Three different atoms in a one-dimensional trap

Atoms A, B and C of masses 1, 1 and 6 move on a continuous line, each in a harmonic trap with ħ = ω = 1. Pairs repel by gδ(x − x′), with g(AB) = 2, g(AC) = 0.5 and g(BC) = 1. E is the lowest level of odd parity of the internal motion, without the centre of mass's ½.

Bounds are rounded outwards (lower ones down, upper ones up). Gaps come from the printed numbers.

In mass-scaled coordinates this is a plane oscillator, where a pair of reduced mass μ makes a δ line of strength γ = g√μ: 2√(1/2) = 1.4142 for AB, 0.5√(6/7) = 0.46291 for AC and 1√(6/7) = 0.92582 for BC. Each ordering fills a wedge of angle φ, with cos²φ = (1/2) × (6/7)/1² = 3/7 (49.11°) for BAC, cos²φ = (1/2) × (6/7)/1² = 3/7 (49.11°) for ABC and cos²φ = (6/7) × (6/7)/6² = 1/49 (81.79°) for ACB. Free levels are 2, 2, 4, 4, 4, 4, 6, 6, …, and hard cores on all three pairs give 1 + 180°/81.79° in ACB, so 2 ≤ E ≤ 3.201.

In the free states with (1, 0) and (0, 1) quanta along and across AB, √π V = 1.4142 × [[1, 0], [0, 0]] + 0.46291 × [[3/7, 0.4949], [0.4949, 4/7]] + 0.92582 × [[3/7, −0.4949], [−0.4949, 4/7]] ≈ [[2.009, −0.229], [−0.229, 0.794]], with eigenvalues 0.752 and 2.051, so first order estimates 2 + 0.752/√π = 2.424.

Weinstein weakens each line by letting it act on only n Hermite modes. With G their free resolvent, each negative eigenvalue of 1/γ + G(ε) is a level lifted above ε. Take ε = 2.33 and the mode x exp(−x²/2), which leaves 0.83 for the motion across. On one line G = Γ(−0.165)/2Γ(0.335) = −1.2816. Between lines whose directions differ by θ, √π G = Σⱼ C(2j, j) 4⁻ʲ cos²ʲ⁻¹θ (cos²θ − 2j sin²θ)/(2j + 2 − ε):
AB and AC, θ = 49.11°: √(3/7) × [−1/0.33 − (5/14)/1.67 − (117/392)/3.67 − (135/784)/5.67 − 0.0892/7.67 + …], so the whole series gives G = −1.2466
AB and BC, θ = 49.11°: √(3/7) × [−1/0.33 − (5/14)/1.67 − (117/392)/3.67 − (135/784)/5.67 − 0.0892/7.67 + …], so G = −1.2466
AC and BC, θ = 180° − 81.79°: −√(1/49) × [−1/0.33 − (95/98)/1.67 − (573/19208)/3.67 − 0.000762/5.67 − 1.82×10⁻⁵/7.67 + …], so G = 0.2917.
On AB, AC and BC, 1/γ + G = [[0.7071 − 1.2816, −1.2466, −1.2466], [−1.2466, 2.1602 − 1.2816, 0.2917], [−1.2466, 0.2917, 1.0801 − 1.2816]], with eigenvalues −1.89, −0.0013 and 1.99. Of two free levels under 2.33, none can stay, so E ≥ 2.33. At 2.38, [[−0.343, −1.102, −1.102], [−1.102, 1.110, 0.261], [−1.102, 0.261, 0.030]] lifts one of two, too few.

Rayleigh–Ritz with polynomials in each wedge's polar coordinates gives upper bounds. Gaps are relative to the shift from 2, about 0.331.
n | trial functions | lower | upper | gap | time
1 | 6 | 2.330 | 2.357 | 8.2% | 0.11 s
2 | 18 | 2.33048 | 2.33127 | 0.24% | 0.12 s
4 | 60 | 2.330533 | 2.330545 | 0.0036% | 0.15 s
8 | 126 | 2.3305410 | 2.3305428 | 0.00054% | 0.22 s
16 | 270 | 2.33054242 | 2.33054275 | 0.00010% | 0.48 s
So 2.33054242 ≤ E ≤ 2.33054275. Eight modes give 2.207 without AB (whose trial ⟨V⟩ is 0.009), 2.138 without AC (whose trial ⟨V⟩ is 0.144) and 2.097 without BC (whose trial ⟨V⟩ is 0.104).

The same methods enclose the other low levels of this symmetry.
level | free | bounds (lower at n = 8) | all cores hard
second | 2 | [2.847147, 2.847176] | 1 + 180°/49.11° ≈ 4.665 in BAC
third | 4 | [4.113322, 4.113323] | 1 + 180°/49.11° ≈ 4.665 in ABC
fourth | 4 | [4.298566, 4.298571] | 3 + 180°/81.79° ≈ 5.201 in ACB
fifth | 4 | [4.578300, 4.578301] | 1 + 360°/81.79° ≈ 5.402 in ACB
sixth | 4 | [4.758574, 4.758667] | 3 + 180°/49.11° ≈ 6.665 in BAC

Scaling all couplings:
g(AB), g(AC), g(BC) | lower at n = 16 | upper
0.2, 0.05, 0.1 | 2.0412613 | 2.0412614
1, 0.25, 0.5 | 2.1859542 | 2.1859544
4, 1, 2 | 2.5373737 | 2.5373750
20, 5, 10 | 3.0023678 | 3.0023719